The second P° level of four bosons on a centre of charge 15, from its neighbours in Z

Four identical spinless bosons of unit mass and charge −1 move around a fixed charge Z = 15. In the continuum and in atomic units, H = Σᵢ(pᵢ²/2 − 15/rᵢ) + Σᵢ<ⱼ 1/rᵢⱼ. The sector P° has L = 1 and odd parity, with multiplets at E₁ ≤ E₂ ≤ …. Separate calculations give lower bounds on Y = E₁ + E₂ for two other values of the attracting charge Z, and for each two orthonormal trial states whose sums have kinetic energy at most T, ⟨Σ1/rᵢ⟩ at least A and repulsion at most B:
Z | Y ≥ | T | A | B
10 | −272.8095 | 272.8043 | 58.7457 | 41.8487
18 | −946.3175 | 946.3087 | 109.6314 | 80.7481
For Z = 15 it's also known that −328.0200 ≤ E₁ ≤ −327.8949.
What do these prove about E₂ at Z = 15, with no new integrals?

Bounds are rounded outwards (lower ones down, upper ones up), with square roots rounded up and Y/Z² down. Gaps come from the printed bounds.

E₂ isn't a minimum over states, but by Ky Fan's principle Y is a minimum over orthonormal pairs (in one component of each multiplet), so each row gives an upper bound T − 15A + B. Shrinking all lengths by s makes that s²T − s(15A − B), whose least value is −(15A − B)²/(4T).
From Z = 10: 15A − B = 839.3368, so Y ≤ −566.5325 as it stands, and Y ≤ −645.5967 at s ≈ 1.5383.
From Z = 18: 15A − B = 1563.7229, so Y ≤ −617.4142 as it stands, and Y ≤ −645.9914 at s ≈ 0.8262.

Without repulsion the sector begins with 1s³2p at −365.625; 1s³3p at −350, so Y ≥ −(229/72)Z² ≥ −715.625. Gaps below are measured from −645.9914, relative to the 69.6336 between these two.

1. In lengths 1/Z, H/Z² has a unit attracting charge and a positive repulsion of strength 1/Z. So Y/Z² can only rise as Z falls, and Y ≥ (5/6)² × (−946.3175) ≥ −657.1650, a gap of 16%.
2. A minimum of linear functions of Z is concave, and lies above its chords. As 15 = (3/8)·10 + (5/8)·18, Y ≥ (3/8)(−272.8095) + (5/8)(−946.3175) ≥ −693.7520, a gap of 69%. Even −(229/72)Z² alone would lose (229/72) × 5 × 3 = 47.7 to this chord, against the 47.8 lost here.
3. Likewise Y/Z² is concave in 1/Z. As 1/15 = (1/4)/10 + (3/4)/18, Y ≥ 225[(1/4)(−2.7280950) + (3/4)(−2.9207331)] ≥ −646.3291, a gap of 0.48%.
4. By the dilation above, √(−Y) is a maximum of the linear functions (ZA − B)/(2√T), so it's convex in Z. Then √(−Y) ≤ (3/8) × 16.516946 + (5/8) × 30.762274, and Y ≥ −646.1905, a gap of 0.29%.
5. Its slope never exceeds the limit √(229/72), so Z = 10 alone gives √(−Y) ≤ 16.516946 + 5 × 1.783412, and Y ≥ −646.8887, a gap of 1.3%.

Thus −646.1905 ≤ Y ≤ −645.9914, by step 4. Subtracting the opposite bounds on E₁ gives −318.2956 ≤ E₂ ≤ −317.9714, and E₂ − E₁ ≥ 9.5993. Uncertified, an interpolation of separate variational energies at Z = 4, 6, 10 and 18 gives Y ≈ −646.0387, and step 4 with those energies as inputs gives −646.1829. So of the gap of 0.1991, about 0.0473 is in the borrowed trial states, 0.1442 in the chord and 0.0076 in the given lower bounds.